Delsarte–Yudin bounds for 50 particles on the sphere S² with the Hertzian repulsion max(0, 1 − r/0.8)^(5/2)

N = 50 classical particles lie on the unit sphere in ℝ³, and r is the chord between two. The energy E sums max(0, 1 − r/0.8)^(5/2) over all 1225 pairs, and E₀ is its minimum. Particles may coincide.

Bounds are rounded outwards (lower ones down, upper ones up). Gaps and the slack on the trial come from the printed bounds, and shares of the slack are rounded so that they add up.

Write max(0, 1 − r/0.8)^(5/2) as f(t), with t = x·y = 1 − r²/2. The zonal polynomials of S² are P₁ = t, P₂ = (3t² − 1)/2, P₃ = (5t³ − 3t)/2, P₄ = (35t⁴ − 30t² + 3)/8, P₅ = (63t⁵ − 70t³ + 15t)/8, … By the addition theorem, each structure factor S_k = 1 + (1/25) Σ_pairs P_k(t) is a sum of squares. For h = Σ c_k P_k,
E = 1250 c₀ − 25 h(1) + Σ_pairs (f − h) + 25 Σ_(k≥1) c_k S_k,
so E₀ ≥ 1250 c₀ − 25 h(1) if h ≤ f and c₁, c₂, … ≥ 0. Numerically f = 0.0203 + 0.0577 P₁ + 0.0860 P₂ + 0.102 P₃ + 0.105 P₄ + 0.0963 P₅ + 0.0811 P₆ + 0.0633 P₇ + 0.0470 P₈ + … No coefficient with 1 ≤ k ≤ 20 is below −10⁻⁵.

Linear programs find h, and interval arithmetic proves h ≤ f. The dual optimum (uncertified) gives a particle w partners at each contact point t, and its first negative S_k shows the least degree worth trying next. Up to degree 4 nothing beats h = 0 noticeably.
degree | t (w) with w ≥ 0.01 | f(t) | lower bound | next S_k ≤ −0.002 (k ≤ 30) | seconds
5 | −0.78 (13.5), −0.026 (21.7), 0.733 (13.8) | 0, 0, 0.002 | 0.75 | S₆ = −14 | 0.1
7 | −0.866 (8.4), −0.361 (15.8), 0.298 (15.9), 0.812 (9) | 0, 0, 0, 0.026 | 5.83 | S₈ = −11 | 0.1
9 | −0.911 (5.6), −0.561 (11.4), −0.047 (13.6), 0.472 (11.7), 0.846 (6.7) | 0, 0, 0, 0, 0.052 | 8.629 | S₁₀ = −7.4 | 0.07
12 | −0.987 (1.5), …, −0.009 (11.9), 0.444 (10.3), 0.764 (4.9), 0.886 (3.2) | 0, …, 0, 0, 0.007, 0.103 | 9.047 | S₁₃ = −1.2 | 0.2
30 | −0.996 (1.1), …, 0.372 (2.7), 0.497 (7.5), 0.768 (3.9), 0.879 (3.6) | 0, …, 0, 0, 0.009, 0.092 | 9.089 | – | 0.2

The best of 300 descents has, numerically, the point group D4, 7 kinds of site and the Delaunay coordinations 4 (×2), 5 (×16), 6 (×24), 7 (×8), with t from −1 to 0.883. Its S_k start 0, 1.2×10⁻⁵, 0, 0.00083, 0.00063, 0.00016, 5.1×10⁻⁵, 0.0032. Its verified energy gives 9.089 ≤ E₀ ≤ 9.192. Relative to the upper bound, the gap is 92% at degree 5, 37% at 7, 6.1% at 9, 1.6% at 12 and 1.1% at 30.

A short certificate is exactly
h = 0.01626 + 0.0473 P₁ + 0.0696 P₂ + 0.081 P₃ + 0.0793 P₄ + 0.0684 P₅ + 0.051 P₆ + 0.0333 P₇ + 0.0171 P₈ + 0.0066 P₉,
with h ≤ f proved on 34 subintervals. It has h(1) = 0.46986 against f(1) = 1, so E₀ ≥ 8.578. Its slack on the trial is 0.614. From unrounded values, the S_k supply 1.1% of that. The table shares out the rest, assigning the trial's pairs to the nearest local minimum of f − h.
t | P₁, P₂, P₃, P₄, P₅, P₆, P₇, P₈, P₉ | f | h | pairs | share of slack
−0.911 | −0.911, 0.745, −0.524, 0.276, −0.034, −0.173, 0.323, −0.399, 0.4 | 0 | −0.00011 | 169 | 21.4%
−0.559 | −0.559, −0.031, 0.402, −0.37, 0.05, 0.256, −0.309, 0.1, 0.169 | 0 | −0.00007 | 280 | 15.2%
−0.047 | −0.047, −0.497, 0.07, 0.367, −0.087, −0.298, 0.101, 0.252, −0.112 | 0 | −4×10⁻⁶ | 316 | 16.8%
0.472 | 0.472, −0.166, −0.445, −0.243, 0.149, 0.332, 0.163, −0.146, −0.275 | 0 | −0.00004 | 284 | 29.1%
0.846 | 0.846, 0.574, 0.245, −0.068, −0.299, −0.407, −0.384, −0.252, −0.062 | 0.05191 | 0.05191 | 176 | 16.4%

The same h gives E₀ ≥ 0.00813N² − 0.23493N for every N.
N | lower | upper
48 | 7.454 | 7.982
49 | 8.008 | 8.581
50 | 8.578 | 9.192
51 | 9.164 | 9.829
52 | 9.767 | 10.481